Ground-state phase diagram of the hard-core lattice gas on the fcc lattice

The infinite fcc lattice consists of the integer points (x, y, z) with x + y + z even, with metric R² = x² + y² + z². Each site has an occupation n = 0 or 1, and H = Σ V nᵢnⱼ − Σ μ nᵢ, counting each pair once, with couplings labelled by symmetry class. No two particles may form a pair of class 1, 2 or 3.

class | R² | example | pairs per site
1 | 2 | (0,0,0) to (1,1,0) | 6
2 | 4 | (0,0,0) to (2,0,0) | 3
3 | 6 | (0,0,0) to (2,1,1) | 12
5 | 10 | (0,0,0) to (3,1,0) | 12
6 | 12 | (0,0,0) to (2,2,2) | 4

Bound the ground-state energy per site, E₀, for all real V₅, V₆ and μ.

With spatial averages θ = ⟨n⟩ and P = ⟨nᵢnⱼ⟩, the energy per site is E = −μθ + 12V₅P₅ + 4V₆P₆. An inequality that holds in every state of a small cluster can be averaged over all the cluster's symmetry images. That makes it a linear constraint on these moments in any configuration, periodic or not. Below, a, b, c, … are the values on a cluster's sites, in order, and brackets give the classes of their pairs.

On the 5-site cluster a (1,0,−1), b (0,0,0), c (2,0,0), d (1,3,0), e (1,0,1) [ab, ac, ae, bc, be, ce excluded; ad, bd, cd, de in class 5], the integer N = a+b+c−d+e has ⟨N⟩ = 3θ and ⟨N²⟩ = 5θ − 8P₅, so N(N−1) ≥ 0 gives L₁ = θ − 4P₅ ≥ 0.
On the 17-site cluster a (1,0,−1), b (0,1,−1), c (2,1,−1), d (1,2,−1), e (0,0,0), f (2,0,0), g (1,1,0), k (3,1,0), l (0,2,0), m (2,2,0), o (0,−1,1), p (1,0,1), r (3,0,1), s (0,1,1), t (2,1,1), u (1,2,1), v (0,0,2), add these lines, whose means follow the arrows:
  6r − (a + b + c + d + e + f + g + k + l + m + p + s + t + u) → −8θ
  bk + ek + kl + ks − 3(or + rv) − 6(er + rs) → −14P₅
  −6dr → −6P₆
  au + bt + cs + dp + em + fl − 3(ar + ru) → 0, in a further class 4, with R² = 8
  3(do + dv) − 3(br + lr) → 0, in a further class 7, with R² = 14
Over 68 allowed states the least sum is −1, so L₂ = 1 − 8θ − 14P₅ − 6P₆ ≥ 0.
On a (0,0,−2), b (0,−1,−1), c (−1,0,−1), d (1,0,−1), e (0,1,−1), f (−2,−2,0), g (2,−2,0), k (−1,−1,0), l (1,−1,0), m (0,0,0), o (−1,1,0), p (1,1,0), r (−2,2,0), s (2,2,0), t (0,−1,1), u (−1,0,1), v (1,0,1), w (0,1,1), β (0,0,2), add:
  2(a + β) + f + g + r + s → 8θ
  −(fl + fo + gk + gp + kr + ls + os + pr) − 2(at + au + av + aw + bβ + cβ + dβ + eβ) → −24P₅
  −(af + ag + ar + as + fβ + gβ + rβ + sβ) → −8P₆
  2(kp + lo) − (fm + gm + mr + ms) → 0, in class 4
Over 188 allowed states the least sum is 0, so L₃ = θ − 3P₅ − P₆ ≥ 0.
On a (1,0,−1), b (0,1,−1), c (2,1,−1), d (1,2,−1), e (1,−1,0), f (0,0,0), g (2,0,0), k (−1,1,0), l (1,1,0), m (3,1,0), o (0,2,0), p (2,2,0), r (0,−1,1), s (2,−1,1), t (−1,0,1), u (1,0,1), v (3,0,1), w (0,1,1), β (2,1,1), γ (1,2,1), ζ (1,−1,2), η (0,0,2), κ (2,0,2), ξ (1,1,2), add:
  6(k + m + t + v) − 2(b + c + o + p + r + s + η + κ) − 4(a + e + f + g + l + u + w + β + γ + ξ) → −32θ
  4(aξ + eγ) + 2(aη + aκ + bξ + cξ + eo + ep + rγ + sγ) − 3(bm + ck + kp + mo + rv + st + tκ + vη) − 6(fm + fv + gk + gt + kβ + mw + tβ + vw) → −48P₅
  −8(dt + dv + kζ + mζ) → −32P₆
  4(aγ + eξ) + 2(bβ + cw + fp + fκ + go + gη + rβ + sw) − 3(at + av + ek + em + kξ + mξ + tγ + vγ) → 0, in class 4
  3(bζ + cζ + dr + ds + dη + dκ + oζ + pζ) − 3(bv + ct + ks + kκ + mr + mη + ov + pt) → 0, in class 7
Over 166 allowed states the least sum is −4, so L₄ = 1 − 8θ − 12P₅ − 8P₆ ≥ 0.
On a cluster of 25 sites, optimized weights (not listed), checked on all 214 allowed states, give L₅ = 2 − 16θ − 30P₅ − 7P₆ ≥ 0.
On a cluster of 25 sites, optimized weights (not listed), checked on all 214 allowed states, give L₆ = 7 − 56θ − 104P₅ − 30P₆ ≥ 0.

These, with the obvious P₅ ≥ 0 and P₆ ≥ 0, enclose a polytope with 7 vertices. As E is linear, its least value at a vertex bounds E₀ from below.

vertex | k with Lₖ = 0 | θ | P₅ | P₆ | E
I | 1, 3 | 0 | 0 | 0 | 0
II | 2, 4, 5, 6 | 1/8 | 0 | 0 | −μ/8
III | 1, 2, 3, 4 | 1/13 | 1/52 | 1/52 | (3V₅ + V₆ − μ)/13
IV | 3, 4 | 1/16 | 0 | 1/16 | (4V₆ − μ)/16
V | 1, 5 | 4/47 | 1/47 | 0 | (12V₅ − 4μ)/47
VI | 1, 5, 6 | 11/131 | 11/524 | 1/262 | (33V₅ + 2V₆ − 11μ)/131
VII | 1, 2, 6 | 4/49 | 1/49 | 1/98 | (12V₅ + 2V₆ − 4μ)/49

Periodic structures realize these:
I: the empty lattice.
II: particles only at (0,0,0), with periods (2,2,0), (2,0,2), (0,2,2) (8-site cell, space group Fm-3m).
III: particles only where 4x − y + 3z ≡ 0 mod 13 (13-site cell, space group R-3).
IV: particles only at (0,0,0), with periods (2,2,2), (2,−2,2), (−2,2,2) (16-site cell, space group Im-3m).

No structure was found for V, VI or VII, so the bounds do not meet everywhere. At μ = 0, V₅ = −3, V₆ = −1, for example, VII and III give −38/49 ≤ E₀ ≤ −10/13, a gap of 0.82% of the range of the realized vertices' energies, −10/13 to 0. A realized vertex is a ground state wherever no adjacent vertex (in brackets) is lower:
I: μ ≤ 0 (II), 3V₅ + V₆ ≥ μ (III), 4V₆ ≥ μ (IV), 3V₅ ≥ μ (V).
II: μ ≥ 0 (I), 24V₅ + 8V₆ + 5μ ≥ 0 (III), 4V₆ + μ ≥ 0 (IV), 32V₅ + 5μ ≥ 0 (V), 264V₅ + 16V₆ + 43μ ≥ 0 (VI), 96V₅ + 16V₆ + 17μ ≥ 0 (VII).
III: μ ≥ 3V₅ + V₆ (I), 24V₅ + 8V₆ + 5μ ≤ 0 (II), 12V₆ + μ ≥ 16V₅ (IV), 9V₅ ≥ 23V₆ + 3μ (VII).
IV: μ ≥ 4V₆ (I), 4V₆ + μ ≤ 0 (II), 16V₅ ≥ 12V₆ + μ (III).

The last table starts from the box in which each moment has its own range, and admits the Lₖ by cluster size. It counts the region's vertices and those that a structure realizes. The searches whose results were kept took 0.6 s, with candidate clusters and inequalities already listed.

inequalities | vertices | realized | relative volume
none | 8 | 1 | 29700
up to 5 sites | 6 | 1 | 3710
up to 17 sites | 4 | 2 | 2.24
up to 19 sites | 5 | 3 | 1.11
up to 24 sites | 5 | 4 | 1.003
up to 25 sites | 7 | 4 | 1.000